The transverse-field Ising model on a trivalent cage of 6 quadrilaterals and 4 hexagons, at Γ = 3

With Pauli matrices on 16 sites, H = C − Γ Σ Xᵢ and C = Σ J ZᵢZⱼ over 24 bonds:
J = 1 on the path 1–2–…–16, 1–4, 1–10, 2–11, 3–14, 5–8, 6–15, 7–16, 9–12, 13–16
Bound the lowest energy E₀.

Bounds are rounded outwards (lower ones down, upper ones up), and the values g(b) are rounded down before they are summed. Errors come from the printed bounds.

C is least, −24, in 2 configurations, such as {1,3,5,7,9,11,13,15} down. So −24 − 16×3 = −72 ≤ E₀ ≤ −48, the energy with every X = 1. Give each site half of its bonds' energy, of size at most ½Σ|J|. Xᵢ anticommutes with that, so E₀ ≥ −16×√(3² + 1.5²) ≥ −53.666.

No off-diagonal element is positive, so E₀ ≥ min Hψ/ψ over configurations, for any ψ > 0 (Barta). Take ψ = r^(C/2) with r = 0.852. If flipping site i raises C by 2bᵢ, then Hψ/ψ = Σ g(bᵢ) with g(b) = −b/2 − 3×0.852ᵇ, which is at least −3.356 at b = 3, −3.056 at 1, −3.022 at −1, −3.351 at −3. The worst configuration at 7 of the 21 values of C:
C | configurations | down spins of the worst | Hψ/ψ
−24 | 2 | {1,3,5,7,9,11,13,15} | 16g(3) ≥ −53.696
−18 | 32 | {1,3,5,7,9,11,13} | 12g(3) + 3g(1) + g(−3) ≥ −52.791
−16 | 70 | {1,3,5,6,7,9,11,13} | 10g(3) + 4g(1) + 2g(−1) ≥ −51.828
−6 | 4880 | {1,3,5,9,11} | 8g(3) + 2g(1) + 2g(−1) + 4g(−3) ≥ −52.408
0 | 11,076 | {1,3,9,11} | 6g(3) + 2g(1) + 2g(−1) + 6g(−3) ≥ −52.398
8 | 2710 | {2,3,4,10} | 2g(3) + 3g(1) + 4g(−1) + 7g(−3) ≥ −51.425
24 | 2 | {} | 16g(−3) ≥ −53.616
The other 14 values of C give at least −52.634, so Barta's bound is E₀ ≥ −53.696.

The eigenvector certifies −50.13377 ≤ E₀ ≤ −50.13376. It has mean X ≈ 0.95, and weight ≈ 0.0029 on the 2 minima of C. Optimized Barta and Rayleigh bounds, with sizes counted after symmetry, and errors from that upper end relative to the 2.13376 that it gains below −48:
  log ψ ∝ C (1 parameter): −53.666 (166%) and −50.076 (2.7%)
  a weight per bond (5 parameters): −53.666 (166%) and −50.076 (2.7%)
  + ZᵢZⱼ at distance 2 (10 parameters, 0.3 s): −50.841 (33%) and −50.1285 (0.25%)
  + all ZᵢZⱼ (20 parameters, 0.4 s): −50.361 (11%) and −50.13336 (0.019%)
  + any function of each bᵢ (22 parameters, 0.4 s): −50.241 (5.0%) and −50.13360 (<0.01%)
Minimizing ⟨H⟩ subject only to ⟨O†O⟩ ≥ 0 needs no enumeration. It gives −50.221 (4.1%; 62 moments) with O spanned by 1 and single Paulis, −50.221 (4.1%; 141 moments) with bond ZZ too and −50.1379 (0.19%; 980 moments, 2 s) with all bond strings.

The two simple lower bounds at other fields, each retuned:
Γ | anticommutation ≥ | r | Barta ≥ | E₀ ≤
0.25 | −24.34 | 0.44 | −24.35 | −24.16
1 | −28.85 | 0.6715 | −28.85 | −26.70
10 | −161.79 | 0.9514 | −161.80 | −160.60